35 + 5 unequal charges on the sphere S⁴ with the Gaussian core exp(−3r²)

40 classical particles lie on the unit sphere in ℝ⁵: 35 of kind A with charge q = 1 and 5 of kind B with charge q = 2. A pair at chord distance r has the energy qq′ times exp(−3r²). Enclose the lowest total energy E₀.

Bounds are rounded outwards (lower ones down, upper ones up). Unless stated otherwise, gaps come from the printed bounds.

With t = x·y = 1 − r²/2, two unit charges have f(t) = exp(6t − 6). The zonal polynomials of S⁴ are P₁ = t, P₂ = (5t² − 1)/4, P₃ = (7t³ − 3t)/4, P₄ = (21t⁴ − 14t² + 1)/8, … By the addition theorem, Σ_ij z_i z_j P_k(t_ij) ≥ 0 for any weights z.

First take z = q. Then any h = Σ c_k P_k ≤ f with c₁, c₂, … ≥ 0 gives E₀ ≥ [2025c₀ − 55h(1)]/2, as Σq = 45 and Σq² = 55. That is the Delsarte–Yudin problem for M = 405/11 ≈ 36.818 equal particles. If their low multipoles vanished, a particle's partners would have Σ t^j = M⟨t^j⟩ − 1, with the uniform average ⟨t^j⟩, that is −1, 6.3636, −1, 2.1558, −1, 0.7532, … The best h of degree m touches f at the nodes t of their Gauss or Radau rule, with weights w, and proves 27.5 Σ w f. The table uses the unrounded t and w.
m | t (w) | f(t) | lower bound
1 | −0.028 (35.82) | 0.002096 | 2.0
2 | −1 (5.65), 0.154 (30.17) | 6.144×10⁻⁶, 0.006247 | 5.18
3 | −0.487 (16.34), 0.357 (19.48) | 0.0001333, 0.02115 | 11.38
4 | −1 (1.42), −0.343 (18.29), 0.416 (16.11) | 6.144×10⁻⁶, 0.0003158, 0.03008 | 13.48
5 | −0.786 (4.06), −0.247 (17.11), 0.438 (14.64) | 2.216×10⁻⁵, 0.0005646, 0.03436 | 14.100

A single h touches f at the same t for all pairs, whatever their charges. Instead give pairs of the kinds a and b their own h_ab = c_ab + Σ G_k[a, b] P_k ≤ f. If the matrices G_k are positive semidefinite, each multipole term T_k = ½ Σ_ij q_i q_j G_k[a_i, a_j] P_k(t_ij) is nonnegative, and E is a constant plus Σ_pairs qq′(f − h_ab) + Σ T_k. A certificate of degree 4, checked in interval arithmetic, is
h_AA = 0.0235 + 0.0836 P₁ + 0.1192 P₂ + 0.1062 P₃ + 0.0471 P₄
h_AB = 0.02135 + 0.0713 P₁ + 0.0988 P₂ + 0.0801 P₃ + 0.0312 P₄
h_BB = 0.019 + 0.0609 P₁ + 0.0819 P₂ + 0.0607 P₃ + 0.0207 P₄
The G_k pass an exact positivity test, with determinants 7.6×10⁻⁶, 1.0×10⁻⁶, 3.0×10⁻⁵, 1.5×10⁻⁶. The constant is qq′c_ab for each pair, less ½q² Σ_k G_k[a, a] for each particle:
E₀ ≥ 595 × 0.0235 + 350 × 0.02135 + 40 × 0.019 − 17.5 × 0.3561 − 10 × 0.2242 = 13.74125.

Semidefinite programs give the best certificates. The middle columns are the dual optimum's nearest shell with at least 0.05 partners, as t (partners), and are uncertified.
degree | A around A | A around B | B around B | lower bound | seconds
1 | −0.019 (34) | −0.039 (35) | −0.059 (4) | 2.0 | 0.07
2 | 0.168 (28.79) | 0.137 (28.61) | 0.105 (4) | 5.21 | 0.09
4 | 0.452 (14.53) | 0.368 (16.91) | 0.297 (2.23) | 13.76 | 0.2
5 | 0.49 (12.12) | 0.377 (17.18) | 0.299 (1.76) | 14.589 | 0.2
6 | 0.49 (12.12) | 0.377 (17.18) | 0.299 (1.76) | 14.589 | 0.3
10 | 0.494 (11.83) | 0.376 (17.28) | 0.302 (1.7) | 14.634 | 0.5
18 | 0.494 (11.83) | 0.376 (17.28) | 0.302 (1.7) | 14.634 | 0.8

The best of 800 numerical descents has its nearest pairs in these ranges (up to four in a row).
pairs | t (partners) | energy of all such pairs
A around A | 0.59 to −0.91 (34) | 10.279
A around B | 0.47 to 0.16 (17.2), −0.13 (0.4), −0.21 to −0.46 (16.8), −0.82 to −0.85 (0.6) | 4.417
B around B | 0.29 to 0.27 (1.6), −0.27 to −0.28 (1.6), −1 (0.8) | 0.216
So 14.634 ≤ E₀ ≤ 14.912. Relative to the upper bound, the gap is 5.4% with a single h of degree 5, and with matrices 87% at degree 1, 65% at 2, 7.7% at 4, 2.2% at 5, 2.2% at 6, 1.9% at 10 and 1.9% at 18.

From unrounded values, the last gap comes from f − h on AA pairs (40%), f − h on AB pairs (17%), T₅ (14%), T₉ (13%) and other terms, each no larger (16% in all). In the degree-18 certificate, the top eigenvectors of G₁, G₂, …, times the charges, weight a B 1.67, 1.6, 1.46, 1.26, 0.85 times as much as an A, against the charge ratio 2.